The one-electron bond of charges 0.8 and 0.48, over all distances

In atomic units and in the continuum, h = −∇²/2 − 0.8/r₁ − 0.48/r₂ has the ground-state energy ε when its centres are fixed R apart. Bound E, the least value of ε + 0.384/R.

Final and intermediate bounds are rounded outwards (lower ones down, upper ones up), with their coefficients and those of P rounded in the safe direction. The gap comes from the printed bounds.

1. Local energies at a few distances. Put ξ = (r₁ + r₂)/R, η = (r₂ − r₁)/R, x = (1 − η)/2 and ψ = (ξ + c)^σ·e^(βη − pξ)P(x), with σ = 1.28R/(2p) − 1. Then hψ/ψ + 2p²/R² = (GP/P − f)/(2r₁r₂), where y = 1/(ξ + c),
f = σ[2pc + σ + 1 − 2(p(c² − 1) + cσ)y + (σ − 1)(c² − 1)y²] and GP = x(1 − x)(4(p² − β²)P + 4βP′ − P″) + (1 − 2x)((2β − 0.32R)P − P′).
By Barta's inequality, P > 0 and GP ≥ P·max f prove that h is at least −2p²/R². P comes from the power series, and a polynomial is nonnegative on [0, 1] if its coefficients' running sums are.
R = 1.2, p = 0.693: σ = 1.536/1.386 − 1 ≈ 0.10823, and c = 0.94 gives f ≤ 0.2610 − 0.0045y + 0.0113y² ≤ 0.2617 for 0 < y ≤ 1/1.94. With β = 0.2, P = 1 − 0.25x + 0.27x² has GP − 0.2617P = 0.0043 + 0.010421x − 0.007584x² + 0.47507792x³ − 0.47546892x⁴ ≥ 0. So R²ε ≥ −0.960498.
R = 1.7, p = 0.93: σ = 2.176/1.86 − 1 ≈ 0.16989, and c = 0.93 gives f ≤ 0.4927 − 0.0109y + 0.0191y² ≤ 0.4927 for 0 < y ≤ 1/1.93. With β = 0.3, P = 1 − 0.437x + 0.445x² − 0.038x³ + 0.065x⁴ has GP − 0.4927P = 0.0003 + 0.0000379x + 0.0048873x² − 0.0001982x³ + 0.2275637x⁴ − 0.0000212x⁵ − 0.201474x⁶ ≥ 0. So R²ε ≥ −1.7298.
R = 2.4, p = 1.25: σ = 3.072/2.5 − 1 = 0.2288, and c = 0.9 gives f ≤ 0.796 + 0.015y + 0.034y² ≤ 0.814 for 0 < y ≤ 1/1.9. With β = 0.5, P = 1 − 0.59x + 0.69x² − 0.05x³ + 0.17x⁴ has GP − 0.814P = 0.008 + 0.00938x + 0.05468x² + 0.04894x³ + 1.09926x⁴ − 0.28388x⁵ − 0.8925x⁶ ≥ 0. So R²ε ≥ −3.125.
R = 3.6, p = 1.75: σ = 4.608/3.5 − 1 ≈ 0.31657, and c = 0.9 gives f ≤ 1.414 + 0.031y + 0.042y² ≤ 1.442 for 0 < y ≤ 1/1.9. With β = 0.9, P = 1 − 0.8x + 0.96x² − 0.04x³ + 0.42x⁴ + 0.22x⁵ has GP − 1.442P = 0.006 + 0.0292x − 0.03144x² + 0.1012x³ + 0.08836x⁴ + 7.9376x⁵ − 6.04712x⁶ − 1.9822x⁷ ≥ 0. So R²ε ≥ −6.125.
R = 5.3, p = 2.43: σ = 6.784/4.86 − 1 ≈ 0.39588, and c = 0.9 gives f ≤ 2.285 + 0.084y + 0.046y² ≤ 2.342 for 0 < y ≤ 1/1.9. With β = 1.6, P = 1 − 0.84x + x² + 0.14x³ + 0.81x⁴ + 0.87x⁵ + 1.08x⁶ has GP − 2.342P = 0.002 + 0.01952x − 0.013744x² + 0.101144x³ − 0.108356x⁴ + 0.122792x⁵ + 56.272776x⁶ − 41.910924x⁷ − 14.449968x⁸ ≥ 0. So R²ε ≥ −11.8098.
R = 8, p = 3.62: σ = 10.24/7.24 − 1 ≈ 0.41436, and c = 0.947 gives f ≤ 3.428 − 0.015y + 0.026y² ≤ 3.428 for 0 < y ≤ 1/1.947. With β = 2.5, P = 1 − 0.99x + 2.9x² + 3.63x³ + 11.4x⁴ + 22.6x⁵ + 41.3x⁶ + 66.1x⁷ has GP − 3.428P = 0.002 + 0.03572x + 0.034976x² + 0.976024x³ + 1.137248x⁴ + 0.273952x⁵ − 0.31528x⁶ + 6096.45832x⁷ − 4269.61152x⁸ − 1812.30336x⁹ ≥ 0. So R²ε ≥ −26.2088.

2. Between them. R²ε is concave, since in units of R the operator R²h is linear in R. So it lies above its chords, and for U = ε + 0.384/R:
R ≤ 0.90: the united atom gives R²ε ≥ −0.8192R², and U ≥ −0.3926.
0.90 to 1.2: R²ε ≥ 0.2273 − 0.9899R, so U ≥ 0.2273/R² − 0.6059/R ≥ −0.3927, with the minimum at R = 0.90.
1.2 to 1.7: R²ε ≥ 0.8859 − 1.5387R, so U ≥ 0.8859/R² − 1.1547/R ≥ −0.3763, with the minimum at R ≈ 1.53.
1.7 to 2.4: R²ε ≥ 1.6586 − 1.9932R, so U ≥ 1.6586/R² − 1.6092/R ≥ −0.3904, with the minimum at R ≈ 2.06.
2.4 to 3.6: R²ε ≥ 2.875 − 2.5R, so U ≥ 2.875/R² − 2.116/R ≥ −0.3894, with the minimum at R ≈ 2.72.
3.6 to 5.3: R²ε ≥ 5.9134 − 3.344R, so U ≥ 5.9134/R² − 2.96/R ≥ −0.3705, with the minimum at R ≈ 4.00.
5.3 to 8: R²ε ≥ 16.4551 − 5.3330R, so U ≥ 16.4551/R² − 4.949/R ≥ −0.3722, with the minimum at R ≈ 6.65.
R ≥ 8: ε rises with R (Lieb and Simon), so U ≥ −26.2088/8² ≥ −0.4096.
The least of these gives E ≥ −0.4096.

3. A trial state at R = 2.1. Take e^(−1.03ξ)Y with Y = 1 + 0.44η + 0.3η². The volume element is (ξ² − η²)dξ dη. So for charges Z₁ and Z₂ and a decay rate w in ξ, ⟨h⟩ = 2⟨w²(ξ² − 1) + (1 − η²)Y′²/Y² − R(Z₁ + Z₂)ξ − R(Z₁ − Z₂)η⟩/(R²⟨ξ² − η²⟩), with separate averages over ξ and η. The weight e^(−2.06ξ) on ξ > 1 gives ⟨ξ⟩ = 153/103 and ⟨ξ²⟩ = 25909/10609. Also
Y² = 1 + 0.88η + 0.7936η² + 0.264η³ + 0.09η⁴ and (1 − η²)Y′² = 0.1936 + 0.528η + 0.1664η² − 0.528η³ − 0.36η⁴.
The weight Y² has mean 9619/7500 on |η| < 1, and gives ⟨η⟩ = 2596/9619, ⟨η²⟩ ≈ 0.39368 and ⟨(1 − η²)Y′²/Y²⟩ = 1328/9619. So
⟨h⟩ ≈ 2(1.03²·1.4422 + 0.13806 − 2.688·1.4854 − 0.672·0.26988)/(2.1²(2.4422 − 0.39368)), and ⟨h⟩ ≤ −0.5548. Hence E ≤ −0.5548 + 0.384/2.1 ≤ −0.3719.

Result: −0.4096 ≤ E ≤ −0.3719. The gap is 72.6% of the trial state's bond energy, 0.0519. Numerical separation gives −0.3723 (uncertified), 0.0373 above the lower bound and 0.0004 below the upper. Against the separated limit −0.32, the bond is worth between 0.0519 and 0.0896. The weakest stretch starts at R = 8.